A lower bound from overlapping impurity models for a 12-site piece of the triangular lattice in the Hubbard model

The sites, with one orbital each, lie on a triangular grid:

   1
 2   3       4
   5       6   7
     8   9  10  11
  12

The 17 nearest-neighbour bonds are 1–2–3, 6–7, 8–9–10–11, 1–3, 2–5, 3–5, 4–6, 4–7, 5–8, 6–9, 6–10, 7–10, 7–11 and 8–12. The Hamiltonian is H = −t Σ hᵢⱼ + U Σ nᵢ↑nᵢ↓, where hᵢⱼ = Σσ (c†ᵢσ cⱼσ + h.c.) hops along a bond. Here t = 1 and U = 4, so energies are in units of t.

We bound E₀, the lowest energy of this finite lattice model with 10 electrons, by writing H as small impurity models plus free electrons.

Bounds are rounded outwards (lower ones down, upper ones up). Gaps and their percentages come from the printed numbers.

The one-electron levels are −3.278, −2.664, −1.525, −0.618, −0.460, 0, 0.853, 1, 1.351, 1.597, 1.618 and 2.125, so 10 free electrons close a shell below a gap of 0.460. The best determinant found, with Sᶻ = 1, gives −9.825 and a Lanczos vector of spin 1 over 627,264 determinants gives E₀ ≤ −11.160. The difference, 1.335, serves as the correlation energy.

Let P be the spin-summed density matrix of free electrons at a temperature τ. For τ = 0.5, the best of seven tried for single sites, the chemical potential is −0.17 and the occupations, each rounded from its full value, are over 1.99, 1.99, 1.87, 1.42, 1.28, 0.83, 0.23, 0.17, 0.09, 0.06, 0.05 and 0.02. In P, site i is tied to just one other orbital, its bath fᵢ ∝ Σ Pᵢⱼcⱼ over j ≠ i. Since 4n↑n↓ = 2(n − 1)² + 2(n − 1), we take from H, for each site, the two-orbital piece 2(nᵢ − 1)² − vΣσ(c†ᵢσfᵢσ + h.c.) + a(nᵢ − 1) + b(Σσ f†ᵢσfᵢσ − 1), with fᵢ normalized. What remains has no interaction, and the lowest energies of all the parts add up to a lower bound, although the fᵢ overlap. A piece's lowest energy is taken over all electron numbers. Below, fᵢ is row i of 100P, rounded and without its smallest entries, for the first of the equivalent sites; v, a and b are tuned; and the slack is the piece's mean in the symmetry-averaged trial state less its bound.

sites | fᵢ ∝ | v | a | b | energy ≥ | slack
1 | 48c₂ + 48c₃ − 13c₈ − 3c₅ | 0.3 | 1.24 | −0.09 | −0.2467 | 0.169
2, 3 | 54c₃ + 48c₁ + 42c₅ − 7c₁₂ − 5c₉ | 0.75 | 1.37 | −0.29 | −1.0490 | 0.099
4, 11 | 49c₆ + 48c₇ − 14c₁₁ − 12c₉ − 12c₁₀ − 5c₈ | 0.45 | 1.12 | 0.24 | −0.3985 | 0.130
5 | 46c₈ + 42c₂ + 42c₃ − 5c₆ − 5c₁₀ + 5c₁₂ − 3c₁ + 3c₉ | 0.38 | 1.19 | 0.02 | −0.3312 | 0.219
6, 10 | 49c₄ + 44c₉ + 36c₇ + 35c₁₀ − 12c₁₁ − 7c₁₂ − 5c₅ | 0.65 | 1.35 | 0.4 | −0.7108 | 0.156
7 | 48c₄ + 48c₁₁ + 36c₆ + 36c₁₀ − 11c₉ − 9c₈ | 0.68 | 1.38 | 0.42 | −0.7618 | 0.161
8 | 59c₁₂ + 46c₅ + 45c₉ − 13c₁ − 9c₇ − 5c₄ − 5c₁₁ | 0.8 | 1.04 | 0.2 | −0.9460 | 0.155
9 | 45c₈ + 44c₆ + 44c₁₀ − 12c₄ − 12c₁₁ − 11c₇ − 5c₂ − 5c₃ + 3c₅ + 3c₁₂ | 0.46 | 1.05 | 0.24 | −0.3984 | 0.168
12 | 59c₈ − 7c₂ − 7c₃ − 7c₆ − 7c₁₀ + 5c₅ + 3c₉ | 0.23 | 1.17 | 0.08 | −0.1349 | 0.119

The 12 pieces add up to at least −7.1356. H's one-body matrix less theirs has eigenvalues e = −3.564, −1.941, −1.379, −1.217, −1.214 (twice), −1.210, −1.209, −1.174, −1.079, −0.844 and −0.274, and the remainder is Σ e(n − 1) over those orbitals, plus (U/2)(10 − 12) = −4. With 10 electrons Σ e(n − 1) is at least −2.312, so E₀ ≥ −4 − 2.312 − 7.1356 = −13.4476. The 12 pieces' slacks add up to 1.761, which is 77% of the 2.2876 between this and the upper bound. The pieces take so much hopping that the gap at the Fermi level shrinks from 0.460 to almost nothing in the remainder.

With P unrounded, τ sets how far the baths reach. A piece can also be a bond with its baths (orthogonalized to it and each other), any one-body terms and tuned shares of U. Each bound is found and verified in about 0.2 s for sites and 1 s for bonds, and gaps are shares of the correlation energy.

τ | neighbours' share of Σ Pᵢⱼ², i ≠ j | E₀ ≥ from 12 sites | gap | E₀ ≥ from 17 bonds | gap
0.1 | 85% | −13.797 | 198% | −12.510 | 101%
0.2 | 90% | −13.644 | 186% | −12.420 | 94%
0.3 | 92% | −13.561 | 180% | −12.365 | 90%
0.5 | 96% | −13.468 | 173% | −12.281 | 84%
0.7 | 98% | −13.486 | 174% | −12.208 | 79%
1 | 99% | −13.615 | 184% | −12.133 | 73%
2 | 99.9% | −13.805 | 198% | −12.133 | 73%

Without baths, the bounds and gaps are −17.004 (438%) for sites, −15.393 (317%) for bonds, −13.726 (192%) for triples and −12.479 (99%) for connected sets of four. At best, −12.133 ≤ E₀ ≤ −11.160. At other U, the best of those temperatures give:

U | best determinant | E₀ ≤ | τ | E₀ ≥ from sites | gap | τ | E₀ ≥ from bonds | gap
0.5 | −15.9829 | −16.0224 | 0.1 | −16.1183 | 243% | 0.1 | −16.0556 | 84%
1 | −14.882 | −15.040 | 0.1 | −15.379 | 215% | 0.1 | −15.155 | 73%
2 | −12.804 | −13.336 | 0.2 | −14.492 | 217% | 0.1 | −13.872 | 101%
8 | −6.765 | −8.907 | 1 | −12.327 | 160% | 2 | −10.384 | 69%